Bounds on ground-state correlations in the t–J model on a chain with pentagons and four sites per cell at n = 3/4

Spin-½ electrons move on an infinite one-dimensional lattice with sites A, B, C and D in each cell, and the operators c are projected so that no site is doubly occupied. Each cell's bonds, with the far end's cell offset in brackets, are of three types:
  α: A–B
  β: B–C, A–C(1)
  γ: C–D, D–C(1)
Coordination numbers are 2 for A, B and D, and 4 for C.

  H = Σ_bonds [−t T_ij + J(S_i·S_j − (1/4) n_i n_j)],

with T_ij = Σ_σ (c†_iσ c_jσ + h.c.), n_i = n_i↑ + n_i↓ and S_i the spin at i. Here t = −1 and J = 1. There are n = 3/4 electrons per site, or 3 per cell, and e is the ground-state energy per site. What can be proved about ⟨S(B0)·S(C0)⟩ and ⟨n(A0) n(B0)⟩ and about other local means, in any ground state averaged over the translations and point symmetries of H? Sites are named by position, so B1 is site B of cell 1.

Bounds and proved ranges are rounded outwards (lower ends down, upper ends up), and a tiny safety margin can shift even round values. Percentages and ratios come from the printed numbers.

Averaging also over spin rotations changes none of the means bounded here. The state's expectation values (moments) have the given density, and obey four more kinds of constraint. Minimizing and maximizing a mean over all symmetric moments that do so is a semidefinite program, whose dual certifies the range.

Positivity: ⟨O†O⟩ ≥ 0 for every O on one bond, and for all linear combinations of the following. Operators are taken from windows: those of radius 0 to 3, counted in bonds, around the site A0 hold 1, 3, 7 and 11 sites. The largest supplies c_i. That of radius 2 supplies S_i; n_i; c†_i c_j; c_i c_j; ñ_i c_j; S_i c_j; S_i S_j. Here a pair i, j is a bond; ñ_i = n_i − 2/3. Adjoints and all spin components are included. Positivity is also imposed for all O on the sites A0 B0 C0 D0 C1. These involve 695 moments and give e ≥ −0.9527.

Energy: a ground state lies below every trial state. Uncorrelated sites, filled at random, have energy −45/256. A Fermi sea with one fixed spin direction on each site (a net spin of 0.12 per site) gives e ≤ −0.6249. Matrix-product states of bond dimension 16, 40 and 100 give e ≤ −0.8971, −0.9032 and −0.9041. So the moments' energy is held below −0.9041.

Stationarity: ⟨[H, O]⟩ = 0 for every number-conserving O. A search among O of low degree gave 17 independent equations with no new moments, raising the bound to −0.9519. Examples follow. We write S_ij = ½ c†_i σ c_j + h.c. (σ being the Pauli matrices).
O = Σ_σ c†_iσ c_jσ − h.c., with i = D1, j = C1, gives after merging equivalent terms
  2⟨n(C1)⟩ − 2⟨n(D1)⟩ − ⟨T(B1,D1)⟩ + ⟨T(C1,C2)⟩ − ⟨T(A0,D1)⟩ − ⟨T(D0,D1)⟩ + 0.25⟨n(B1) T(C1,D1)⟩ + 0.5⟨n(C1) T(B1,D1)⟩ − ⟨S(B1)·S(C1,D1)⟩ − 2⟨S(C1)·S(B1,D1)⟩ − 0.25⟨n(C1) T(D1,C2)⟩ − 0.5⟨n(D1) T(C1,C2)⟩ + ⟨S(C1)·S(D1,C2)⟩ + 2⟨S(D1)·S(C1,C2)⟩ + 0.25⟨n(A0) T(C1,D1)⟩ + 0.5⟨n(C1) T(A0,D1)⟩ − ⟨S(A0)·S(C1,D1)⟩ − 2⟨S(C1)·S(A0,D1)⟩ + 0.25⟨n(D0) T(C1,D1)⟩ + 0.5⟨n(C1) T(D0,D1)⟩ − ⟨S(D0)·S(C1,D1)⟩ − 2⟨S(C1)·S(D0,D1)⟩ = 0.
Without stationarity, the moments found at the lowest and highest ⟨S(B0)·S(C0)⟩ make it 0.48 and −0.003.
O = Σ_σ c†_iσ c_jσ − h.c., with i = C1, j = B1, gives after merging equivalent terms
  2⟨n(A1)⟩ − 2⟨n(C1)⟩ − ⟨T(A1,C1)⟩ + ⟨T(B1,D1)⟩ + ⟨T(A0,B1)⟩ + ⟨T(D0,B1)⟩ + 0.25⟨n(A1) T(B1,C1)⟩ + 0.5⟨n(B1) T(A1,C1)⟩ − ⟨S(A1)·S(B1,C1)⟩ − 2⟨S(B1)·S(A1,C1)⟩ − 0.5⟨n(C1) T(B1,D1)⟩ − 0.25⟨n(D1) T(B1,C1)⟩ + 2⟨S(C1)·S(B1,D1)⟩ + ⟨S(D1)·S(B1,C1)⟩ − 0.25⟨n(A0) T(B1,C1)⟩ − 0.5⟨n(C1) T(A0,B1)⟩ + ⟨S(A0)·S(B1,C1)⟩ + 2⟨S(C1)·S(A0,B1)⟩ − 0.25⟨n(D0) T(B1,C1)⟩ − 0.5⟨n(C1) T(D0,B1)⟩ + ⟨S(D0)·S(B1,C1)⟩ + 2⟨S(C1)·S(D0,B1)⟩ = 0.
Without stationarity, the moments found at the lowest and highest ⟨S(B0)·S(C0)⟩ make it −0.15 and −0.09.

Stability: the state is a ground state of H − μN for some chemical potential μ, so ⟨O†[H − μN, O]⟩ ≥ 0. This is imposed for linear combinations of one-site operators from the window of radius 2. Since μ is unknown, they have to conserve N. For Hermitian O it is the sum rule ⟨[O, [H, O]]⟩ ≥ 0:
  O = n(B0) gives −⟨T(A0,B0)⟩ − ⟨T(B0,C0)⟩ ≥ 0;
  O = Sᶻ(B0) gives −0.25⟨T(A0,B0)⟩ − (2/3)⟨S(A0)·S(B0)⟩ − 0.25⟨T(B0,C0)⟩ − (2/3)⟨S(B0)·S(C0)⟩ ≥ 0.

The table has the proved ranges as constraints are added, and then as some are weakened again.
constraints | ⟨S(B0)·S(C0)⟩ | ⟨n(A0) n(B0)⟩ | seconds
single bonds and energy | −0.734 to 0.159 | 0.000 to 1.000 | <0.1
positivity and energy | −0.322 to −0.012 | 0.166 to 0.904 | 3
+ stationarity | −0.303 to −0.023 | 0.221 to 0.857 | 2
+ stability | −0.303 to −0.023 | 0.221 to 0.857 | 3
all four, with the mean-field ceiling −0.6249 | −0.450 to 0.145 | 0.056 to 0.979 | 3
no energy ceiling | −0.463 to 0.151 | 0.055 to 0.981 | 2
no energy ceiling and no stability | −0.463 to 0.218 | 0.055 to 0.981 | 2
For ⟨S(B0)·S(C0)⟩, stationarity narrows the range by 10%. With no ceiling it is 2.2 times as wide, and there stability cuts 10% of the range. For ⟨n(A0) n(B0)⟩, stationarity narrows the range by 14%. With no ceiling it is 1.5 times as wide.

With all constraints, the proved ranges are these, beside uncertified values.
mean | bonds apart | proved range | best trial state | mean field
⟨n(D0)⟩ | 0 | 0.446 to 0.964 | 0.674 | 1.000
⟨n(C0)⟩ | 0 | 0.595 to 0.841 | 0.706 | 1.000
⟨n(A0)⟩ | 0 | 0.608 to 0.926 | 0.810 | 0.500
⟨T(B0,C0)⟩ | 1 | −0.547 to −0.160 | −0.356 | 0.000
⟨T(A0,B0)⟩ | 1 | −0.770 to −0.044 | −0.343 | −1.000
⟨T(C0,D0)⟩ | 1 | −0.623 to −0.109 | −0.451 | 0.000
⟨T(A0,D1)⟩ | 2 | −0.415 to 0.562 | 0.098 | 0.000
⟨S(B0)·S(C0)⟩ | 1 | −0.303 to −0.023 | −0.143 | −0.125
⟨S(C0)·S(D0)⟩ | 1 | −0.363 to −0.031 | −0.157 | −0.250
⟨S(A0)·S(B0)⟩ | 1 | −0.592 to −0.004 | −0.414 | 0.000
⟨S(D0)·S(D1)⟩ | 2 | −0.500 to 0.250 | −0.076 | 0.250
⟨S(A0)·S(D0)⟩ | 2 | −0.166 to 0.103 | −0.001 | 0.125
⟨n(A0) n(B0)⟩ | 1 | 0.221 to 0.857 | 0.632 | 0.000
⟨n(B0) n(C0)⟩ | 1 | 0.400 to 0.663 | 0.543 | 0.500
⟨n(C0) n(D0)⟩ | 1 | 0.226 to 0.789 | 0.433 | 1.000
⟨n(A0) n(B1)⟩ | 2 | 0.293 to 0.871 | 0.645 | 0.250

The sign of the spin correlation is antiferromagnetic for ⟨S(B0)·S(C0)⟩, ⟨S(C0)·S(D0)⟩ and ⟨S(A0)·S(B0)⟩, and left open for ⟨S(D0)·S(D1)⟩ and ⟨S(A0)·S(D0)⟩. The ranges exclude the mean-field value of 11 of these means. The energy itself is known to 6.6% of the 0.7283 gained over the uncorrelated sites: −0.9519 ≤ e ≤ −0.9041.